Four strictly correlated electrons in a row of two Gaussian dots

On a continuous line, the density ρ is a sum of normalized peaks, with weights 3.5 for exp(−0.5x²) and 0.5 for exp(−0.5(x − 2)²). Pairs at distance d repel with w = 1/d. V is the least mean repulsion of any plan, a joint distribution of the four positions with density ρ.

Bounds on the repulsion are rounded outwards (lower ones down, upper ones up), but the terms of a sum to the nearest. Gaps come from the printed numbers.

Let N(x) be the mean number to the left of x. For falling, convex w, Seidl's plan is optimal (Colombo, De Pascale and Di Marino): draw t uniformly from (0, 1), and put the electrons where N(x) = t, t + 1, t + 2 and t + 3. It keeps the count in every interval as steady as whole numbers allow. Here the electrons' territories meet at x = −0.57, 0.17 and 0.98.

To bound its energy, cut t into K equal slices. Since w is convex, a pair's mean repulsion in a slice is at least w at its mean distance (Jensen), and at most the chord of w there, drawn across all distances that the positions' ranges allow (w at the least, if they are unbounded). For K = 5, with the chords from unrounded positions:
t | ranges of the positions | mean positions | repulsion ≥ | ≤
0 to 0.2 | −∞ to −1.58, −0.57 to −0.41, 0.17 to 0.31, 0.98 to 1.20 | −2.01, −0.49, 0.24, 1.08 | 0.658 + 0.444 + 0.324 + 1.370 + 0.637 + 1.190 ≥ 4.62 | 5.29
0.2 to 0.4 | −1.58 to −1.20, −0.41 to −0.26, 0.31 to 0.46, 1.20 to 1.47 | −1.38, −0.33, 0.38, 1.33 | 0.952 + 0.568 + 0.369 + 1.408 + 0.602 + 1.053 ≥ 4.95 | 5.17
0.4 to 0.6 | −1.20 to −0.95, −0.26 to −0.11, 0.46 to 0.62, 1.47 to 1.83 | −1.07, −0.19, 0.54, 1.64 | 1.136 + 0.621 + 0.369 + 1.370 + 0.546 + 0.909 ≥ 4.95 | 5.16
0.6 to 0.8 | −0.95 to −0.74, −0.11 to 0.03, 0.62 to 0.79, 1.83 to 2.40 | −0.8442, −0.0432, 0.6994, 2.0921 | 1.2484 + 0.6478 + 0.3406 + 1.3466 + 0.4683 + 0.7180 ≥ 4.76 | 4.98
0.8 to 1 | −0.74 to −0.57, 0.03 to 0.17, 0.79 to 0.98, 2.40 to ∞ | −0.655, 0.097, 0.878, 3.024 | 1.330 + 0.652 + 0.272 + 1.280 + 0.342 + 0.466 ≥ 4.34 | 4.88

Averaging over the slices, with the last upper bound standing for V in gap/V:
K | V ≥ | V ≤ | gap/V | time
1 | 4.53 | no bound | – | 0.01 s
2 | 4.67 | 7.16 | 52% | 0.01 s
5 | 4.724 | 5.096 | 7.8% | 0.02 s
20 | 4.746 | 4.778 | 0.67% | 0.07 s
100 | 4.74853 | 4.75094 | 0.051% | 0.3 s
500 | 4.748682 | 4.748943 | 0.0055% | 2 s

The dual certificate is the Kantorovich potential u, whose slope at x is the leftward force from the other electrons when one is at x. With u(−∞) = 0, uncertified and from unrounded positions:
x | ρ | N(x) | the others | u′ | u
−2.5 | 0.061 | 0.022 | −0.6, 0.2, 1.0 | 0.48 | 1.18
−2 | 0.19 | 0.080 | −0.5, 0.2, 1.1 | 0.76 | 1.48
−1.5 | 0.45 | 0.234 | −0.4, 0.3, 1.2 | 1.23 | 1.97
−1 | 0.85 | 0.556 | −0.1, 0.6, 1.7 | 1.90 | 2.75
−0.5 | 1.2 | 1.083 | −2.0, 0.2, 1.1 | 1.85 | 3.81
0 | 1.4 | 1.761 | −0.8, 0.8, 2.3 | 0.33 | 4.37
0.5 | 1.3 | 2.454 | −1.1, −0.2, 1.6 | −1.41 | 4.05
1 | 0.97 | 3.024 | −2.5, −0.5, 0.2 | −2.01 | 3.19
1.5 | 0.63 | 3.420 | −1.2, −0.2, 0.5 | −1.42 | 2.33
2 | 0.39 | 3.670 | −0.9, −0.1, 0.7 | −0.92 | 1.75
2.5 | 0.24 | 3.824 | −0.7, 0.0, 0.8 | −0.61 | 1.37
3 | 0.14 | 3.916 | −0.6, 0.1, 0.9 | −0.42 | 1.12
3.5 | 0.068 | 3.966 | −0.6, 0.1, 0.9 | −0.30 | 0.94
4 | 0.027 | 3.989 | −0.6, 0.2, 1.0 | −0.22 | 0.81

Moving the peaks, with their shapes fixed (K = 200):
centres | V ≥ | V ≤
0, 1 | 5.2463 | 5.2475
0, 1.5 | 4.99492 | 4.99592
0, 3 | 4.39615 | 4.39694
0, 4 | 4.21622 | 4.21695